The order of levels in a quartic-plus-sextic potential in three dimensions

(a) A particle in three dimensions has H = −∇² + V with V = r⁶ − 4r⁴ (ħ²/2m = 1). Let E(n, ℓ) be the level with n radial nodes and angular momentum ℓ ≥ 0. Place E(1, 2) among the nodeless levels E(0, ℓ).
(b) As in (a), with V = 4r⁶ − 4r⁴.

Bounds are rounded outwards (lower ones down, upper ones up). Percentages come from the rounded numbers as printed.

(a) Sector ℓ = 2. Writing ψ = r²Yf(r), with Y a spherical harmonic, makes f a radial function in 7 dimensions, with ∇²f = f″ + 6f′/r and weight r⁶. Let ξ = P exp(−∫W dr) have one node. States that vanish at ξ's node form a subspace of codimension one, on which Barta's argument works on each side, so E(1, 2) ≥ inf U with U = Hξ/ξ = V + div W − W² + (2WP′ − ∇²P)/P and div W = W′ + 6W/r. W is chosen to cancel the pole, and primes mean d/dr. Take P = r² − 7/3 and W = 9r³/14. Then
  2WP′ − ∇²P = 18r⁴/7 − 14 = (18r²/7 + 6)(r² − 7/3)
  V + div W − W² = 115r⁶/196 − 4r⁴ + 81r²/14
  U = 115r⁶/196 − 4r⁴ + 117r²/14 + 6
  U − 6 = 115r⁶/196 − 4r⁴ + 117r²/14 = (115/196)r²(r² − 392/115)² + 2479r²/1610 ≥ 0
so E(1, 2) ≥ 6.

Take φ = r² e^(−3r²/2) and the orthogonal χ = (r² − 11/6)φ. Matrix elements are taken as (g, Hh) = ∫(g′h′ + Vgh). Averaging over the normalized φ², ⟨rⁿ⁺²⟩/⟨rⁿ⟩ = (n + 11)/6, so ⟨1/r²⟩ = 2/3, ⟨r²⟩ = 11/6, ⟨r⁴⟩ = 143/36, ⟨r⁶⟩ = 715/72, ⟨r⁸⟩ = 12155/432 and ⟨r¹⁰⟩ = 230945/2592. Then
  (φ, Hφ) = ⟨r⁶ − 4r⁴ + 9r² − 12 + 4/r²⟩ = 715/72 − 143/9 + 33/2 − 12 + 8/3 = 29/24
  (φ, Hχ) = ⟨r⁸ − 35r⁶/6 + 49r⁴/3 − 69r²/2 + 30 − 22/(3r²)⟩ = 12155/432 − 25025/432 + 7007/108 − 253/4 + 30 − 44/9 = −659/216
  (χ, Hχ) = ⟨r¹⁰ − 23r⁸/3 + 973r⁶/36 − 634r⁴/9 + 449r²/4 − 209/3 + 121/(9r²)⟩ = 230945/2592 − 279565/1296 + 695695/2592 − 45331/162 + 4939/24 − 209/3 + 242/27 = 3047/432
  ‖χ‖² = ⟨r⁴ − 11r²/3 + 121/36⟩ = 143/36 − 121/18 + 121/36 = 11/18
The Ritz values solve (E − 29/24)(E − 277/24) = 434281/28512, so E(0, 2) ≤ 51/8 − √((31/6)² + 434281/28512) < −0.100 and E(1, 2) ≤ 51/8 + √((31/6)² + 434281/28512) < 12.851.

Sector ℓ = 4, where ψ = r⁴f(r) times a harmonic and the weight is r¹⁰. Take f = φ = r^(11/2) e^(−2r²), so that f′/φ = 11/(2r) − 4r. Averaging over the normalized φ², ⟨rⁿ⁺²⟩/⟨rⁿ⟩ = (n + 22)/8, so ⟨1/r²⟩ = 2/5, ⟨r²⟩ = 11/4, ⟨r⁴⟩ = 33/4 and ⟨r⁶⟩ = 429/16. Then
  kinetic = ⟨16r² − 44 + 121/(4r²)⟩ = 44 − 44 + 121/10 = 121/10
  potential = ⟨r⁶ − 4r⁴⟩ = 429/16 − 33 = −99/16
and E(0, 4) ≤ 121/10 − 99/16 = 473/80 < 5.913.

Sector ℓ = 6, where ψ = r⁶f(r) times a harmonic and the weight is r¹⁴. Here H ≥ inf U with U = V + div W − W² and div W = W′ + 14W/r. For W = 3r³/4 + 5/(12r),
  div W = 51r²/4 + 65/(12r²) and W² = 9r⁶/16 + 5r²/8 + 25/(144r²)
  U = 7r⁶/16 − 4r⁴ + 97r²/8 + 755/(144r²)
  r²(U − 41/3) = 7r⁸/16 − 4r⁶ + 97r⁴/8 − 41r²/3 + 755/144 = (7/16)(r⁴ − 32r²/7 + 17/5)² + (1/140)(r² − 14/3)² + 3/100 ≥ 0
so E(0, 6) ≥ 41/3 > 13.666.

So E(0, 4) < E(1, 2) < E(0, 6), with 6.000 ≤ E(1, 2) ≤ 12.851, a width of 56% of its numerical height above E(0, 2). These bounds don't place E(0, 5). Numerically (uncertified), E(1, 2) ≈ 11.6644, E(0, 2) ≈ −0.5501, E(0, 4) ≈ 5.6225, E(0, 5) ≈ 9.5979 and E(0, 6) ≈ 14.0988.

(b) Sector ℓ = 2. Writing ψ = r²Yf(r), with Y a spherical harmonic, makes f a radial function in 7 dimensions, with ∇²f = f″ + 6f′/r and weight r⁶. Take P = r² − 1 and W = r³ + 5r/2. Then
  2WP′ − ∇²P = 4r⁴ + 10r² − 14 = (4r² + 14)(r² − 1)
  V + div W − W² = 3r⁶ − 9r⁴ + 11r²/4 + 35/2
  U = 3r⁶ − 9r⁴ + 27r²/4 + 63/2
  U − 63/2 = 3r⁶ − 9r⁴ + 27r²/4 = 3r²(r² − 3/2)² ≥ 0
so E(1, 2) ≥ 63/2 = 31.5.

Take φ = r e^(−5r²/2) and the orthogonal χ = (r² − 9/10)φ. Averaging over the normalized φ², ⟨rⁿ⁺²⟩/⟨rⁿ⟩ = (n + 9)/10, so ⟨1/r²⟩ = 10/7, ⟨r²⟩ = 9/10, ⟨r⁴⟩ = 99/100, ⟨r⁶⟩ = 1287/1000, ⟨r⁸⟩ = 3861/2000 and ⟨r¹⁰⟩ = 65637/20000. Then
  (φ, Hφ) = ⟨4r⁶ − 4r⁴ + 25r² − 10 + 1/r²⟩ = 1287/250 − 99/25 + 45/2 − 10 + 10/7 = 13227/875
  (φ, Hχ) = ⟨4r⁸ − 38r⁶/5 + 143r⁴/5 − 85r²/2 + 12 − 9/(10r²)⟩ = 3861/500 − 24453/2500 + 14157/500 − 153/4 + 12 − 9/7 = −5604/4375
  (χ, Hχ) = ⟨4r¹⁰ − 56r⁸/5 + 886r⁶/25 − 1956r⁴/25 + 261r²/4 − 27/2 + 81/(100r²)⟩ = 65637/5000 − 27027/1250 + 570141/12500 − 48411/625 + 2349/40 − 27/2 + 81/70 = 264321/43750
  ‖χ‖² = ⟨r⁴ − 9r²/5 + 81/100⟩ = 99/100 − 81/50 + 81/100 = 9/50
The Ritz values solve (E − 13227/875)(E − 29369/875) = 6978848/765625, so E(0, 2) ≤ 21298/875 − √((1153/125)² + 6978848/765625) < 14.64 and E(1, 2) ≤ 21298/875 + √((1153/125)² + 6978848/765625) < 34.05.

Sector ℓ = 4, where ψ = r⁴f(r) times a harmonic and the weight is r¹⁰. Take f = φ = r² e^(−3r²), so that f′/φ = 2/r − 6r. Averaging over the normalized φ², ⟨rⁿ⁺²⟩/⟨rⁿ⟩ = (n + 15)/12, so ⟨1/r²⟩ = 12/13, ⟨r²⟩ = 5/4, ⟨r⁴⟩ = 85/48 and ⟨r⁶⟩ = 1615/576. Then
  kinetic = ⟨36r² − 24 + 4/r²⟩ = 45 − 24 + 48/13 = 321/13
  potential = ⟨4r⁶ − 4r⁴⟩ = 1615/144 − 85/12 = 595/144
and E(0, 4) ≤ 321/13 + 595/144 = 53959/1872 < 28.83.

Sector ℓ = 5, where ψ = r⁵f(r) times a harmonic and the weight is r¹². Here H ≥ inf U with U = V + div W − W² and div W = W′ + 12W/r. For W = 9r³/5 + 61/30,
  div W = 27r² + 122/(5r) and W² = 81r⁶/25 + 183r³/25 + 3721/900
  U = 19r⁶/25 − 4r⁴ − 183r³/25 + 27r² − 3721/900 + 122/(5r)
  r(U − 41887/1152) = 19r⁷/25 − 4r⁵ − 183r⁴/25 + 27r³ − 129583r/3200 + 122/5 = (r − 5/4)²[(r − 3/2)²(19r³/25 + 209r²/50 + 4157r/400 + 239/100) + 8(r − 11/10)² + 3931r/6400 + 159277/512000] + (248283/512000)(r − 25/28)² ≥ 0
so E(0, 5) ≥ 41887/1152 > 36.36.

So E(0, 4) < E(1, 2) < E(0, 5), with 31.50 ≤ E(1, 2) ≤ 34.05, a width of 14% of its numerical height above E(0, 2). Numerically (uncertified), E(1, 2) ≈ 33.217, E(0, 2) ≈ 14.437, E(0, 4) ≈ 28.486 and E(0, 5) ≈ 36.701.